Closed walks for free fermions on the infinite union-jack lattice

Each site has one fermion mode, and the number of particles is free. Letters name the sites of a cell, subscripts give the cell's coordinates, and H is the sum of h over all translations. Enclose the ground-state energy per cell, e₀, for
  (a) h = (−a₀₀†b₀₀ − b₀₀†a₁₀ − b₀₀†a₀₁ − b₀₀†a₁₁ − a₀₀†a₁₀ − a₀₀†a₀₁ + h.c.) + 2b₀₀†b₀₀
  (b) h = (a₀₀†b₀₀ + b₀₀†a₁₀ + b₀₀†a₀₁ + b₀₀†a₁₁ − a₀₀†a₁₀ − a₀₀†a₀₁ + h.c.) + a₀₀†a₀₀ + b₀₀†b₀₀

Bounds, including intermediate ones, are rounded outwards (lower ones down, upper ones up). Percentages come from the rounded numbers as printed.

(a) Let T be the one-particle matrix, with traces per cell. Filling its negative levels gives e₀ = (tr T − S)/2, with S = tr |T|. S is bounded through the traces of powers of T, which are sums over closed walks. Here tr T = 2. Applied to each site's unit vector, T, T² and T³ give the nonzero amplitudes (with × marking repeats)
  site a: {−1 ×8}, {1 ×12, 2 ×4, 3 ×4, 8}, {−17 ×4, −15 ×4, −8, −6 ×4, −5 ×8, −4 ×12, −3 ×4, −1 ×12}
  site b: {−1 ×4, 2}, {1 ×12, 2 ×4, 8}, {−15 ×4, −4 ×8, −3 ×4, −2 ×4, −1 ×16, 2 ×4, 16}
Their squared norms add up to tr T² = 8 + 8 = 16, tr T⁴ = 128 + 92 = 220 and tr T⁶ = 2704 + 1368 = 4072. By Hölder's inequality, √((tr T²)³/tr T⁴) ≤ S ≤ √(n tr T²) for n sites. That is √(16³/220) ≤ S ≤ √(2·16), or 4.3148 ≤ S ≤ 5.6569.

By the rows' sums of absolute values, every level has a size x between 0 and 8. Sum over the levels a polynomial that is nonnegative there, and whose only odd power is x:
  (2x − 5)²(8 − x)(x + 13) = −4x⁴ + 491x² − 2205x + 2600, so S ≤ (−4·220 + 491·16 + 2600·2)/2205 ≤ 5.5220
  (x² − 7x + 11)²(x² + 14x + 60) = x⁶ − 65x⁴ + 2225x² − 7546x + 7260, so S ≤ (4072 − 65·220 + 2225·16 + 7260·2)/7546 ≤ 5.2866
Finally, e₀ = (2 − S)/2.

Hence −1.6433 ≤ e₀ ≤ −1.1574, a gap of 23% of the upper bound's depth below the spectrum's mean (at 1). A grid of wavevectors gives −1.520 (uncertified).

(b) Here tr T = 2. Applied to each site's unit vector, T, T² and T³ give the nonzero amplitudes
  site a: {−1 ×4, 1 ×5}, {−1 ×8, 1 ×4, 3 ×4, 9}, {−18 ×4, −5 ×8, −1 ×8, 1 ×12, 3 ×12, 9, 12 ×4}
  site b: {1 ×5}, {−1 ×8, 1 ×4, 2 ×4, 5}, {−2 ×4, −1 ×12, 1 ×8, 3 ×12, 5, 12 ×4}
So tr T² = 9 + 5 = 14, tr T⁴ = 129 + 53 = 182 and tr T⁶ = 2281 + 745 = 3026. By Hölder's inequality, √(14³/182) ≤ S ≤ √(2·14), or 3.8829 ≤ S ≤ 5.2916.

Now x ≤ 9:
  (2x − 5)²(9 − x)(x + 14) = −4x⁴ + 579x² − 2645x + 3150, so S ≤ (−4·182 + 579·14 + 3150·2)/2645 ≤ 5.1713
  (x² − 6x + 8)²(x² + 12x + 44) = x⁶ − 48x⁴ + 1200x² − 3456x + 2816, so S ≤ (3026 − 48·182 + 1200·14 + 2816·2)/3456 = 929/192 ≤ 4.8386
Finally, e₀ = (2 − S)/2.

Hence −1.4193 ≤ e₀ ≤ −0.9414, a gap of 25% of the upper bound's depth below the spectrum's mean (at 1). A grid of wavevectors gives −1.289.